Four electrons in a tilted box with a barrier, in one dimension

Four electrons (ħ = m = 1) move in the continuum between hard walls at x = ±8, in the potential v(x) = 0.5x + 0.5χ[−0.25, 0.25], where χ is 1 on its interval and 0 elsewhere. They have the softened Coulomb repulsion w(r) = 0.5/√(r² + 0.0625). E is the lowest singlet, and E′ the lowest triplet.

Bounds, including those on w, one-electron levels and Onsager's cost, are rounded outwards (lower ones down, upper ones up). Gaps come from the printed numbers.

The lowest one-electron levels are:
orbital | free wavenumber | energy to first order in v | certified at least
1 | (1/16)π | 0.019 + 0.031 | −2.831
2 | (1/8)π | 0.077 + 0.0001 | −1.957
3 | (3/16)π | 0.173 + 0.031 | −1.240
4 | (1/4)π | 0.308 + 0.0004 | −0.604
5 | (5/16)π | 0.482 + 0.031 | −0.001
Dropping w gives E ≥ −2 × 2.831 − 2 × 1.957 = −9.576, and w ≥ w(16) ≥ 0.031 for each of six pairs raises that to −9.390.

Onsager: w is positive definite, so the four electrons with countercharges 0.8, 0.9, 0.7 and 0.6 at −7.25, −6.25, −5 and −3.5 have energy ≥ 0, self-terms included. In place of their repulsion, v gains 0.8w(|x + 7.25|) + 0.9w(|x + 6.25|) + 0.7w(|x + 5|) + 0.6w(|x + 3.5|), at a cost of ½(4 + 0.8² + 0.9² + 0.7² + 0.6²)w(0) + 0.72w(1) + 0.63w(1.25) + 0.42w(1.5) + 0.56w(2.25) + 0.54w(2.75) + 0.48w(3.75) ≤ 7.320. The new levels give E ≥ −2 × 0.868 − 2 × 0.409 − 7.320 = −9.874, worse than dropping w.

A preliminary trial state gives E ≤ −6.69. Bazley's inequality w ≥ P[P(w + c)⁻¹P]⁻¹P − c holds for any projection P and shift c > 0. If P keeps the orbital products with energy under the cutoff −6.69 + 6c, all others stay at or above −6.69, and a finite matrix gives the bound. Projected singly, the pairs in the orbitals (1,1,2,2), even or odd under exchange, would trade means for harmonic means:
pair | number | ⟨w⟩ | 1/⟨1/(w + 0.2)⟩ − 0.2
(1,1) even | 1 | 0.884 | 0.652
(1,2) odd | 3 | 0.519 − 0.193 ≈ 0.326 | 0.283
(1,2) even | 1 | 0.519 + 0.193 ≈ 0.712 | 0.463
(2,2) even | 1 | 0.667 | 0.423
First order is about −9.576 + 0.884 + 3 × 0.326 + 0.712 + 0.667 ≈ −6.335. The cutoff −5.49 keeps 31 singlets and gives −6.905. The best trial state's main configurations in the first eight orbitals have these uncertified weights.
orbitals | energy | in that matrix's lowest state | in the best trial state
(1,1,2,2) | −2 × 2.831 − 2 × 1.957 = −9.576 | 0.6916 | 0.6231
(1,1,2,3) | −2 × 2.831 − 1.957 − 1.240 = −8.859 | 0.2586 | 0.2998
(1,1,2,4) | −2 × 2.831 − 1.957 − 0.604 = −8.223 | 0.0364 | 0.0522
(1,2,2,3) | −2.831 − 2 × 1.957 − 1.240 = −7.985 | 0.0053 | 0.0039
(2,2,3,3) | −2 × 1.957 − 2 × 1.240 = −6.394 | 0.0017 | 0.0031
(1,1,4,4) | −2 × 2.831 − 2 × 0.604 = −6.870 | 0.0014 | 0.0026
(1,1,3,5) | −2 × 2.831 − 1.240 − 0.001 = −6.903 | 0.0008 | 0.0017
all others | – | 0.0042 | 0.0136

Rayleigh–Ritz gives upper bounds, and gaps are relative to w's effect, 2.87.
c | cutoff | states | lower | upper | gap | time
0.2 | −5.49 | 31 | −6.91 | −6.67 | 8.4% | 70 ms
0.5 | −3.69 | 97 | −6.82 | −6.69 | 4.5% | 0.10 s
1 | −0.69 | 411 | −6.765 | −6.707 | 2.0% | 0.29 s
1.5 | 2.31 | 1200 | −6.743 | −6.711 | 1.1% | 1.8 s
So −6.743 ≤ E ≤ −6.711. The trial state has ⟨Σw⟩ ≈ 2.49 and largest natural occupations 1.984, 1.921, 0.074, 0.015.

The same method encloses the other states.
state | bound without w | main orbitals and weight | lower | upper | minus E
lowest triplet | −8.859 | (1,1,2,3), 73% | −6.472 | −6.424 | [0.239, 0.319]
lowest quintet | −6.632 | (1,2,3,4), 89% | −5.0718 | −5.0681 | [1.6392, 1.6749]
The ratio of the quintet's excitation energy to the triplet's lies in [5.1, 7.1].

Other repulsions give:
w | E | E′ − E
0.05/√(r² + 0.0625) | [−9.2547, −9.2536] | [0.6594, 0.6623]
0.125/√(r² + 0.0625) | [−8.7927, −8.7872] | [0.5748, 0.5887]
0.25/√(r² + 0.0625) | [−8.076, −8.046] | [0.442, 0.495]
0.75/√(r² + 0.0625) | [−5.612, −5.546] | [0.084, 0.240]